Raising a lower bound one three-body moment at a time: 5 electrons in 4 orbitals of the cyanomethyl radical with its C2–N bond stretched to 1.35 Å

The cyanomethyl radical (C₂H₂N, SMILES [CH2]C#N, with its heavy atoms numbered from the left), with its C2–N bond stretched from 1.16 to 1.35 Å. It lies in the yz plane. We keep 5 electrons in 4 localized ROHF/def2-SVP orbitals of the doublet, and freeze the other 16. Filled in the mean field: 1 = πx(C1–C2), 2 = πy(C2–N). Half filled: 3 = px(C1) − px(N). Empty: 4 = πx*(C1–C2).

Let a_p and b_p remove an up and a down electron from orbital p, and E_pq = a_p†a_q + b_p†b_q. Then H = Σ h_pq E_pq + ½ Σ (pq|rs) (E_pq E_rs − δ_qr E_ps) is defined by these rounded integrals, with h_pq = h_qp and (pq|rs) = (qp|rs) = (rs|pq). Any others are set to zero. That can drop small repulsion integrals, apart from their mean field, which we add to h. With that and the rounding, this H is only a model of the active space. Energies are in millihartree.
h11 = −1823, h22 = −2056, h33 = −1922, h44 = −1532, h13 = 201, h14 = 198, h34 = 102
(11|11) = 433, (11|22) = 328, (11|33) = 310, (11|44) = 444, (22|22) = 504, (22|33) = 463, (22|44) = 361, (33|33) = 555, (33|44) = 346, (44|44) = 478
(12|12) = 8, (13|13) = 61, (14|14) = 116, (23|23) = 19, (24|24) = 8, (34|34) = 72
(11|13) = 33, (11|14) = −29, (11|34) = 38, (22|13) = −74, (22|14) = −65, (22|34) = −73, (33|13) = −93, (33|14) = −13, (33|34) = −108, (44|13) = 21, (44|14) = −37, (44|34) = 30
(12|23) = −7, (12|24) = −4, (13|14) = 38, (13|34) = 59, (14|34) = 25, (23|24) = −4

E₀ is the lowest energy of this finite-basis H for N↑ = 3 up and N↓ = 2 down electrons. Write u_p = a_p†a_p and d_p = b_p†b_p for the occupations. ⟨H⟩ is linear in the moments, the expectation values of normal-ordered products, which make up the reduced density matrices (RDMs). As H is real, we can take the state to be real, so that a product and its adjoint have the same moment. Minimizing ⟨H⟩ over all values of the moments that meet a chosen set of necessary conditions is a semidefinite program, and gives a lower bound (the variational 2-RDM method, or bootstrap).

The N-representability conditions that we impose are:
- Sum rules: ⟨(N↑ − 3)X⟩ = ⟨(N↓ − 2)X⟩ = 0, where X is 1, a_p†a_q or b_p†b_q.
- Products of occupations have the moments of some probability distribution over determinants. Any other moment has the box bounds ±0.5.
- The square O†O has ⟨O†O⟩ ≥ 0 for every real combination O of the operators in a chosen basis, so that their moment matrix ⟨A†B⟩ is positive semidefinite. It has a block for each way of changing N↑ and N↓: a†a (with b†b and 1), a†b, b†a, aa, ba, bb, a†a†, a†b†, b†b†, a, b, a† and b†. Complete blocks give the P (pair), Q (hole pair) and G (particle–hole) conditions.

This H is small enough to diagonalize, so we do that first. To make a trial state, we take the main kets of the exact lowest state, and optimize and round their amplitudes. This trial state, which we don't normalize, gives an upper bound. In its kets, pq creates the singlet pair a_p†b_q† + a_q†b_p†, pp creates a_p†b_p†, and a lone p creates a_p†.
ψ = 100|11 22 3⟩ + 21|22 34 1⟩ − 16|22 44 3⟩ + 15|22 33 1⟩ + 10|14 22 3⟩ + 8|11 22 4⟩ + 6|22 33 4⟩ + 3|22 44 1⟩
Its energy is U ≈ −6021.216, and its correlation energy, counted from its first ket, is 40. The orbitals hold 1.87, 2.00, 1.02 and 0.11 electrons. By the gap we mean U minus the lower bound, and by a gain or loss a rise or fall of the lower bound.

Let T be a product that moves one or two electrons, and let Π project on a pattern of occupations of some spin orbitals that T leaves alone, its spectators. The Cauchy–Schwarz inequality gives |⟨ΠT⟩| ≤ √(⟨ΠT†T⟩⟨ΠTT†⟩), which is the condition from a 2×2 moment matrix. For T = a1†a2, say, T†T = u2(1 − u1) and TT† = u1(1 − u2). So the right side has the probabilities of the determinants that ΠT acts on and leads to, and our distribution gives both. With one spectator for a T that moves two electrons, or two for a T that moves one, the left sides for all the patterns share a single new three-body moment z: the average of T times the spectators' occupations. Each confines z to an interval, and if the intervals don't meet, the minimizer is ruled out.

We start with these operators in the basis:
Complete blocks: aa, ba, bb, a†a†, a†b†, b†b†
The bound is then −6025.87.

At each step we add one three-body moment with its inequalities. A candidate's conflict is the highest lower end of its intervals minus the lowest upper end, which is never positive in a true state. We work it out for every new moment whose patterns can all occur. Where it is positive, we shortlist the moments with the largest conflicts, the best by a cheap score that uses ψ, and a few at random. We try each candidate by solving again, and keep the best. Those that we show or work through are picked afterwards: the winner, and a random sample of the others. Choices are made before rounding, and ties or very near ties are broken arbitrarily. Gains, losses and computed bounds follow from the rounded gaps, so a very small gain or loss shows as zero. Moments, matrix entries, weights and other diagnostics are each rounded from unrounded values, so they can disagree in the last digits, or show as zero when small. Numbers are computed in floating point unless they are called proved. Proved bounds are rounded outwards, and the windows between them come from the printed numbers, as do percentages. By the minimizer we mean the optimal moments, taken near their analytic centre if they aren't unique.

Step 1. The gap is 4.65. We try 15 candidates, and show 8.
The minimizer's likeliest determinants have these probabilities (and in ψ): u1u2u3d1d2 0.82 (0.89), u1u2u4d2d3 0.039 (0.039), u1u2u3d1d3 0.038 (0.0000), u1u2u3d2d3 0.032 (0.020), u2u3u4d2d4 0.027 (0.023), u1u2u4d2d4 0.011 (0.0008), u2u3u4d1d3 0.010 (0.0000).
(a) Take T = a1†a4 and z = ⟨d1d3T⟩. The minimizer has ⟨T⟩ = 0.101 (0.113 in ψ; coefficient 396 in ⟨H⟩, counting every term with this moment), ⟨d1T⟩ = 0.077 (0.089 in ψ; coefficient −58 in ⟨H⟩) and ⟨d3T⟩ = −0.014 (0.008 in ψ; coefficient −26 in ⟨H⟩).
For d1 = 1 and d3 = 1, |z| ≤ √(0.0098 × 0.038) = 0.019.
For d1 = 1 and d3 = 0, |⟨d1T⟩ − z| ≤ √(0.00041 × 0.82) = 0.018, so 0.059 ≤ z ≤ 0.095.
For d1 = 0 and d3 = 1, |⟨d3T⟩ − z| ≤ √(0.0020 × 0.032) = 0.008, so −0.022 ≤ z ≤ −0.006.
For d1 = 0 and d3 = 0, |⟨T⟩ − ⟨d1T⟩ − ⟨d3T⟩ + z| ≤ √(0.027 × 0.0079) = 0.015, so −0.053 ≤ z ≤ −0.023.
The conflict is 0.082, and adding z gains 1.09.
(b) Take T = a3†a4 and z = ⟨d1d4T⟩. The minimizer has ⟨T⟩ = 0.137 (0.10 in ψ; coefficient 204 in ⟨H⟩), ⟨d1T⟩ = 0.098 (0.071 in ψ; coefficient 76 in ⟨H⟩) and ⟨d4T⟩ = −0.020 (0.003 in ψ; coefficient 60 in ⟨H⟩).
For d1 = 1 and d4 = 1, |z| ≤ √(0 × 0) = 0.000.
For d1 = 1 and d4 = 0, |⟨d1T⟩ − z| ≤ √(0.00209 × 0.86) = 0.042, so 0.056 ≤ z ≤ 0.140.
For d1 = 0 and d4 = 1, |⟨d4T⟩ − z| ≤ √(0.012 × 0.0079) = 0.010, so −0.030 ≤ z ≤ −0.010.
For d1 = 0 and d4 = 0, |⟨T⟩ − ⟨d1T⟩ − ⟨d4T⟩ + z| ≤ √(0.039 × 0.0319) = 0.035, so −0.094 ≤ z ≤ −0.024.
The conflict is 0.080, and adding z gains 1.97.
Other candidates:
T | spectators | conflict | gain
a1†a4 | d2, d4 | 0.11 | 1.10
a3†a4 | d3, d4 | 0.11 | 1.27
b1†b4 | u4, d3 | 0.030 | 0.21
a1†b1†b2a2 | d3 | 0.0024 | 0.00
a2†b1†b2a3 | d3 | 0.00064 | 0.01
b3†b4 | u4, d1 | 0.040 | 3.27
We keep T = b3†b4 with spectators u4 and d1.

Step 2. The gap is 1.381. We try 14 candidates, and show 11.
(a) Take T = a3†a4 and z = ⟨d1d2T⟩. The minimizer has ⟨T⟩ = 0.1121 (0.102 in ψ; coefficient 204 in ⟨H⟩), ⟨d1T⟩ = 0.0840 (0.071 in ψ; coefficient 76 in ⟨H⟩) and ⟨d2T⟩ = 0.1166 (0.102 in ψ; coefficient −146 in ⟨H⟩).
For d1 = 1 and d2 = 1, |z| ≤ √(0.005583 × 0.880) = 0.0701.
For d1 = 1 and d2 = 0, |⟨d1T⟩ − z| ≤ √(0.00105 × 0.0062) = 0.0026, so 0.0814 ≤ z ≤ 0.0866.
For d1 = 0 and d2 = 1, |⟨d2T⟩ − z| ≤ √(0.0343 × 0.03053) = 0.0324, so 0.0842 ≤ z ≤ 0.1490.
For d1 = 0 and d2 = 0, |⟨T⟩ − ⟨d1T⟩ − ⟨d2T⟩ + z| ≤ √(0.0022 × 0) = 0.0000, so 0.0885 ≤ z ≤ 0.0885.
The conflict is 0.0184, and adding z gains 0.238.
(b) Take T = a3†a4 and z = ⟨d1d4T⟩. The minimizer has ⟨T⟩ = 0.112 (0.102 in ψ; coefficient 204 in ⟨H⟩), ⟨d1T⟩ = 0.084 (0.071 in ψ; coefficient 76 in ⟨H⟩) and ⟨d4T⟩ = −0.008 (0.003 in ψ; coefficient 60 in ⟨H⟩).
For d1 = 1 and d4 = 1, |z| ≤ √(0.00036 × 0.00092) = 0.001.
For d1 = 1 and d4 = 0, |⟨d1T⟩ − z| ≤ √(0.00627 × 0.88) = 0.074, so 0.010 ≤ z ≤ 0.158.
For d1 = 0 and d4 = 1, |⟨d4T⟩ − z| ≤ √(0.0041 × 0.010) = 0.006, so −0.014 ≤ z ≤ −0.002.
For d1 = 0 and d4 = 0, |⟨T⟩ − ⟨d1T⟩ − ⟨d4T⟩ + z| ≤ √(0.032 × 0.0207) = 0.026, so −0.062 ≤ z ≤ −0.010.
The conflict is 0.020, and adding z gains 0.744.
Other candidates:
T | spectators | conflict | gain
a1†a4 | d1, d3 | 0.013 | 0.631
a3†a4 | d3, d4 | 0.021 | 0.242
b1†b4 | u1, d3 | 0.010 | 0.014
b1†b4 | u4, d2 | 0.015 | 0.051
b1†b4 | u4, d3 | 0.015 | 0.051
a1†b1†b4a4 | d2 | 0.028 | 0.131
a1†b1†b4a4 | d3 | 0.028 | 0.131
a1†b2†b1a2 | d4 | 0.00079 | 0.001
a1†b3†b1a3 | d4 | 0.0032 | 0.122
We keep T = a3†a4 with spectators d1 and d4.

Step 3. The gap is 0.637. We try 15 candidates, and show 7.
(a) Take T = b1†b4 and z = ⟨u4d2T⟩. The minimizer has ⟨T⟩ = −0.123 (−0.114 in ψ; coefficient 396 in ⟨H⟩), ⟨u4T⟩ = −0.017 (−0.01635 in ψ; coefficient −74 in ⟨H⟩) and ⟨d2T⟩ = −0.124 (−0.114 in ψ; coefficient −122 in ⟨H⟩).
For u4 = 1 and d2 = 1, |z| ≤ √(0.019 × 0.0136) = 0.016.
For u4 = 1 and d2 = 0, |⟨u4T⟩ − z| ≤ √(0.0062 × 0.0012) = 0.003, so −0.020 ≤ z ≤ −0.014.
For u4 = 0 and d2 = 1, |⟨d2T⟩ − z| ≤ √(0.00864 × 0.89) = 0.088, so −0.212 ≤ z ≤ −0.036.
For u4 = 0 and d2 = 0, |⟨T⟩ − ⟨u4T⟩ − ⟨d2T⟩ + z| ≤ √(0 × 0.0013) = 0.000, so −0.018 ≤ z ≤ −0.018.
The conflict is 0.020, and adding z gains 0.385.
(b) Take T = a2†b4†b2a3 and z = ⟨d3T⟩. The minimizer has ⟨T⟩ = −0.00037 (0.0000 in ψ; coefficient −8 in ⟨H⟩).
For d3 = 1, |z| ≤ √(0 × 0.0014) = 0.00000.
For d3 = 0, |⟨T⟩ − z| ≤ √(0.000000000007 × 0.00078) = 0.00000, so −0.00037 ≤ z ≤ −0.00037.
The conflict is 0.00037, and adding z gains 0.003.
Other candidates:
T | spectators | conflict | gain
a1†a4 | d1, d2 | 0.010 | 0.163
a1†a4 | d1, d3 | 0.016 | 0.403
b1†b4 | u1, d3 | 0.021 | 0.284
a1†b1†b4a3 | d3 | 0.0030 | 0.171
a2†b2†b1a3 | d4 | 0.0011 | 0.003
We keep T = a1†a4 with spectators d1 and d3.

Step 4. The gap is 0.234. We try 14 candidates, and show 10.
The minimizer's likeliest determinants have these probabilities (and in ψ): u1u2u3d1d2 0.89 (0.89), u1u2u4d2d3 0.039 (0.039), u2u3u4d2d4 0.021 (0.023), u1u2u3d2d3 0.019 (0.020), u1u2u3d2d4 0.010 (0.011), u2u3u4d1d2 0.0090 (0.0089), u1u2u4d1d2 0.0059 (0.0057).
(a) Take T = b1†b4 and z = ⟨u4d2T⟩. The minimizer has ⟨T⟩ = −0.1158 (−0.1141 in ψ; coefficient 396 in ⟨H⟩), ⟨u4T⟩ = −0.0164 (−0.016353 in ψ; coefficient −74 in ⟨H⟩) and ⟨d2T⟩ = −0.1161 (−0.1141 in ψ; coefficient −122 in ⟨H⟩).
For u4 = 1 and d2 = 1, |z| ≤ √(0.0213 × 0.01485) = 0.0178.
For u4 = 1 and d2 = 0, |⟨u4T⟩ − z| ≤ √(0.0024 × 0.00046) = 0.0011, so −0.0175 ≤ z ≤ −0.0153.
For u4 = 0 and d2 = 1, |⟨d2T⟩ − z| ≤ √(0.01035 × 0.8886) = 0.0959, so −0.2120 ≤ z ≤ −0.0202.
For u4 = 0 and d2 = 0, |⟨T⟩ − ⟨u4T⟩ − ⟨d2T⟩ + z| ≤ √(0 × 0.00047) = 0.0000, so −0.0167 ≤ z ≤ −0.0167.
The conflict is 0.0035, and adding z gains 0.056.
(b) Take T = a2†b2†b3a4 and z = ⟨d1T⟩. The minimizer has ⟨T⟩ = 0.0137 (0.000 in ψ; coefficient −8 in ⟨H⟩).
For d1 = 1, |z| ≤ √(0.0000184 × 0.89) = 0.0040.
For d1 = 0, |⟨T⟩ − z| ≤ √(0.00027 × 0.0103) = 0.0017, so 0.0120 ≤ z ≤ 0.0154.
The conflict is 0.0080, and adding z gains 0.006.
Other candidates:
T | spectators | conflict | gain
a3†a4 | d1, d2 | 0.0014 | 0.001
a3†a4 | d1, d3 | 0.00089 | 0.002
a3†a4 | d3, d4 | 0.0017 | 0.002
b1†b4 | u1, d3 | 0.0036 | 0.023
b1†b4 | u4, d3 | 0.0035 | 0.056
a1†b1†b4a4 | d2 | 0.0064 | 0.056
a1†b1†b4a4 | d3 | 0.0064 | 0.056
a2†b3†b2a3 | d1 | 0.00027 | 0.003
We keep T = b1†b4 with spectators u4 and d2.

Step 5. The gap is 0.178. We try 15 candidates, and show 8.
(a) Take T = a1†a3 and z = ⟨d1d2T⟩. The minimizer has ⟨T⟩ = −0.02230 (−0.02257 in ψ; coefficient 402 in ⟨H⟩), ⟨d1T⟩ = −0.00757 (−0.0071 in ψ; coefficient 66 in ⟨H⟩) and ⟨d2T⟩ = −0.02181 (−0.0226 in ψ; coefficient −148 in ⟨H⟩).
For d1 = 1 and d2 = 1, |z| ≤ √(0.00894 × 0.005999) = 0.00732.
For d1 = 1 and d2 = 0, |⟨d1T⟩ − z| ≤ √(0.0000055 × 0.00026) = 0.00004, so −0.00761 ≤ z ≤ −0.00753.
For d1 = 0 and d2 = 1, |⟨d2T⟩ − z| ≤ √(0.02476 × 0.03990) = 0.03143, so −0.05324 ≤ z ≤ 0.00962.
For d1 = 0 and d2 = 0, |⟨T⟩ − ⟨d1T⟩ − ⟨d2T⟩ + z| ≤ √(0.0010 × 0.000000000012) = 0.00000, so −0.00708 ≤ z ≤ −0.00708.
The conflict is 0.00045, and adding z gains 0.006.
(b) Take T = a1†b1†b4a3 and z = ⟨d2T⟩. The minimizer has ⟨T⟩ = 0.01256 (0.0114 in ψ; coefficient 76 in ⟨H⟩).
For d2 = 1, |z| ≤ √(0.02171 × 0.005999) = 0.01141.
For d2 = 0, |⟨T⟩ − z| ≤ √(0.00095 × 0.000131) = 0.00035, so 0.01221 ≤ z ≤ 0.01291.
The conflict is 0.00080, and adding z gains 0.019.
Other candidates:
T | spectators | conflict | gain
a1†a3 | d1, d4 | 0.00038 | 0.006
a3†a4 | d1, d2 | 0.00056 | 0.001
a3†a4 | d3, d4 | 0.00072 | 0.003
a1†b1†b4a3 | d3 | 0.00079 | 0.019
a1†b1†b4a4 | d3 | 0.0031 | 0.013
a3†b4†b1a4 | d2 | 0.00080 | 0.017
We keep T = a1†b1†b4a3 with spectator d2.

Step 6. The gap is 0.159. We try 12 candidates, and show 8.
Take T = a2†b2†b4a4 and z = ⟨d1T⟩. The minimizer has ⟨T⟩ = −0.0116 (0.000 in ψ; coefficient 16 in ⟨H⟩).
For d1 = 1, |z| ≤ √(0.0000329 × 0.89) = 0.0054.
For d1 = 0, |⟨T⟩ − z| ≤ √(0.000056 × 0.019) = 0.0010, so −0.0126 ≤ z ≤ −0.0106.
The conflict is 0.0052, and adding z gains 0.007.
Other candidates:
T | spectators | conflict | gain
a1†a3 | d2, d4 | 0.00030 | 0.004
a1†a3 | d3, d4 | 0.00023 | 0.002
a1†b1†b4a4 | d2 | 0.00073 | 0.002
a1†b1†b4a4 | d3 | 0.00073 | 0.002
a3†b1†b4a4 | d2 | 0.0016 | 0.002
a2†b2†b4a4 | d3 | 0.0051 | 0.007
b3†b4 | u3, d2 | 0.00039 | 0.002
We keep T = a2†b2†b4a4 with spectator d1.

Step 7. The gap is 0.152. We try 8 candidates.
The minimizer's likeliest determinants have these probabilities (and in ψ): u1u2u3d1d2 0.89 (0.89), u1u2u4d2d3 0.040 (0.039), u2u3u4d2d4 0.022 (0.023), u1u2u3d2d3 0.019 (0.020), u1u2u3d2d4 0.011 (0.011), u2u3u4d1d2 0.0090 (0.0089), u1u2u4d1d2 0.0061 (0.0057).
(a) Take T = a1†b1†b4a4 and z = ⟨d2T⟩. The minimizer has ⟨T⟩ = −0.14153 (−0.1422 in ψ; coefficient 232 in ⟨H⟩).
For d2 = 1, |z| ≤ √(0.02224 × 0.8886) = 0.14058.
For d2 = 0, |⟨T⟩ − z| ≤ √(0.00026 × 0.000020) = 0.00007, so −0.14160 ≤ z ≤ −0.14146.
The conflict is 0.00088, and adding z gains 0.003.
(b) Take T = a1†b3†b4a4 and z = ⟨d1T⟩. The minimizer has ⟨T⟩ = 0.02094 (0.0213 in ψ; coefficient 50 in ⟨H⟩).
For d1 = 1, |z| ≤ √(0 × 0.000020) = 0.00000.
For d1 = 0, |⟨T⟩ − z| ≤ √(0.02224 × 0.01912) = 0.02062, so 0.00032 ≤ z ≤ 0.04156.
The conflict is 0.00032, and adding z gains 0.008.
Other candidates:
T | spectators | conflict | gain
a1†b1†b4a4 | d3 | 0.00088 | 0.003
a3†b1†b4a4 | d2 | 0.0011 | 0.001
a3†b1†b4a4 | d3 | 0.0011 | 0.001
a2†b2†b3a4 | d1 | 0.0012 | 0.002
a2†b2†b3a4 | d4 | 0.0012 | 0.002
a1†b3†b4a4 | d2 | 0.00032 | 0.008
We keep T = a1†b3†b4a4 with spectator d1.

Step 8. The gap is 0.144. We try 4 candidates.
Take T = a3†b1†b4a4 and z = ⟨d2T⟩. The minimizer has ⟨T⟩ = −0.02306 (−0.027 in ψ; coefficient 50 in ⟨H⟩).
For d2 = 1, |z| ≤ √(0.0005591 × 0.8887) = 0.02229.
For d2 = 0, |⟨T⟩ − z| ≤ √(0.0000018 × 0.0000043) = 0.00000, so −0.02306 ≤ z ≤ −0.02306.
The conflict is 0.00077, and adding z gains 0.001.
Other candidates:
T | spectators | conflict | gain
a3†b1†b4a4 | d3 | 0.00077 | 0.001
a2†b2†b3a4 | d1 | 0.00086 | 0.001
a2†b2†b3a4 | d4 | 0.00086 | 0.001
We keep T = a3†b1†b4a4 with spectator d2.

Step 9. The gap is 0.143. We try 4 candidates.
(a) Take T = a1†b1†b4a4 and z = ⟨d2T⟩. The minimizer has ⟨T⟩ = −0.14147 (−0.1422 in ψ; coefficient 232 in ⟨H⟩).
For d2 = 1, |z| ≤ √(0.02241 × 0.8887) = 0.14112.
For d2 = 0, |⟨T⟩ − z| ≤ √(0.000081 × 0.000010) = 0.00003, so −0.14150 ≤ z ≤ −0.14144.
The conflict is 0.00032, and adding z gains 0.005.
(b) Take T = a2†b2†b3a4 and z = ⟨d4T⟩. The minimizer has ⟨T⟩ = 0.01100 (0.000 in ψ; coefficient −8 in ⟨H⟩).
For d4 = 1, |z| ≤ √(0.0000458 × 0.0109) = 0.00071.
For d4 = 0, |⟨T⟩ − z| ≤ √(0.0001042 × 0.8887) = 0.00962, so 0.00138 ≤ z ≤ 0.02062.
The conflict is 0.00067, and adding z gains 0.001.
Other candidates:
T | spectators | conflict | gain
a1†b1†b4a4 | d3 | 0.00031 | 0.005
a2†b2†b3a4 | d1 | 0.00067 | 0.001
We keep T = a1†b1†b4a4 with spectator d2.

With 9 three-body moments, the bound is −6021.354 and the gap is 0.138. We stop here, because our limited search finds no candidate that gains much, though a wider one might. This is what each of the earlier moments is now worth:
T | spectators | gain when added | loss if removed now
b3†b4 | u4, d1 | 3.27 | 0.840
a3†a4 | d1, d4 | 0.744 | 0.072
a1†a4 | d1, d3 | 0.403 | 0.021
b1†b4 | u4, d2 | 0.056 | 0.017
a1†b1†b4a3 | d2 | 0.019 | 0.012
a2†b2†b4a4 | d1 | 0.007 | 0.015
a1†b3†b4a4 | d1 | 0.008 | 0.002
a3†b1†b4a4 | d2 | 0.001 | 0.005
Adding all the 231 other such moments whose patterns can all occur would leave a gap of 0.132.
For comparison, complete P, Q and G conditions with our distribution over determinants but none of these inequalities would leave a gap of 0.127. Adding the T1 and T2 conditions as well, ⟨O†O + OO†⟩ ≥ 0 for every cubic O, would leave 0.127.

The sum-of-squares certificate for the conditions that we chose, rounded to rational numbers and verified in exact arithmetic, proves E₀ ≥ −6021.354.

With the trial state, we have proved −6021.354 ≤ E₀ ≤ −6021.215, a window of 0.139, or 0.35% of ψ's correlation energy. Our earlier diagonalization gave E₀ ≈ −6021.342, so the lower bound is off by 0.012 and the upper by 0.127.